Ground-state energy of a 3:1:1 mixture of point ions with Z = 1, 8 and 20 in 2 dimensions

Classical point ions of the species P, Q and R, with charges Z = 1, 8 and 20, fill a plane in the proportions 3:1:1. The pair energy is Z_i Z_j/r. A rigid background of charge density −1 neutralizes them, so a formula unit takes the area 31. Bound E₀, the infimum of the energy per formula unit P₃QR over all periodic arrangements, with any cell.

Bounds are rounded outwards (lower ones down, upper ones up). Gaps and other differences come from the printed bounds.

Write 1/r = ∫ exp(−τr²) dτ/√(πτ). Each Gaussian is nonnegative and so is its transform, so it contributes at least the larger of 0 and ½[31π/τ − 467], from the mean density and ΣZ² = 467, before the background removes the first term. They cross at τ = (31/467)π. Integrating gives Onsager's smearing bound, E₀ ≥ −2 × 467 × √(31/467) ≥ −240.7.

Neutral crystals can coexist as thick slabs, and their energies add. The table gives Ewald energies per particle. It has the pure crystals and the best compounds tried (overall or for this composition), whose free parameters are tuned within a range.
formula | structure type | if unmixed | change | value, at most
P | triangular | – | – | −1.96051
Q | triangular | – | – | −44.36140
R | triangular | – | – | −175.35386
P₂Q | double rows (b/a = 2.2) | −16.09414 | −0.13 | −16.22034
P₂Q | centred honeycomb | −16.09414 | −0.12 | −16.21114
P₂R | centred honeycomb | −59.75829 | −0.43 | −60.19156
P₄Q | squares in squares | −10.44069 | −0.11 | −10.55333
P₄R | squares in squares | −36.63918 | −0.43 | −37.07096
Q₄R | squares in squares | −70.55989 | −0.18 | −70.74298
P₆Q | triangles in triangles | −8.01778 | −0.11 | −8.13177
P₆R | triangles in triangles | −26.73099 | −0.44 | −27.16822
The lowest combination with the right composition is (3/8) P₂R + (1/4) Q₄R + (3/8) P₆R, with E ≤ −227.460. Here P₂R is p6mm with a = 5.040, R at (0, 0), P at (1/3, 2/3). Here Q₄R is p4mm with a = 7.211, R at (0, 0), Q at (0.212, 1/2). Here P₆R is p6mm with a = 5.479, R at (0, 0), P at (0.416, 0.832).

More generally, replace each pair energy by a smooth h_ij(r) that is no larger. If the matrix of Fourier transforms ĥ_ij(k) is positive semidefinite, the sum of h over all pairs and self-pairs is a sum of squares over k, so keeping k = 0 alone gives E₀ ≥ [Σ n_i n_j ∫(h_ij − v_ij)/31 − Σ n_i h_ii(0)]/2, where n = 3, 1, 1 and v_ij is the true pair energy. A semidefinite program takes h_ij as a Gaussian-smoothed pair energy plus a polynomial in r² times a Gaussian, and interval arithmetic verifies it. Its dual is the relaxed optimum, a set of neighbour shells (uncertified, and counted only above 0.02 neighbours) that no crystal need have. The table has the nearest shell of the pairs with R. Gaps are relative to the size of the upper bound.
method | R around P | R around Q | R around R | lower bound | gap | seconds (per Gaussian width)
Gaussians | – | – | – | −240.7 | 5.8% | –
degree 3 | 2.14 at 3.02 | – | – | −228.62 | 0.51% | 0.4
degree 7 | 2.05 at 2.93 | 4.04 at 4.00 | 2.87 at 5.15 | −227.782 | 0.14% | 0.8
degree 15 | 2.1 at 2.91 | 4 at 3.97 | 1.29 at 5.01 | −227.744 | 0.12% | 1.5
degree 25 | 2.1 at 2.91 | 3.99 at 3.97 | 1.18 at 4.99 | −227.743 | 0.12% | 4.4
So −227.743 ≤ E₀ ≤ −227.460. For comparison, P₂R has 3 P around P at 2.91, 3 R around P at 2.91 and 6 R around R at 5.04; Q₄R has 2 Q around Q at 2.94, 2 R around Q at 3.92 and 4 R around R at 7.21; P₆R has 2 P around P at 1.36, 2 R around P at 2.85 and 6 R around R at 5.48.

Do the species mix? For one species with Z = 1 at density 1, the same method proves an energy ε of at least −1.9605158 per particle. By scaling, a fully separated state, whatever its crystals, has E ≥ Σ n Z^(3/2) ε ≥ −225.597, and the pure crystals above give E ≤ −225.596. The combination above is lower, so mixing saves between 1.863 and 2.147 per formula unit.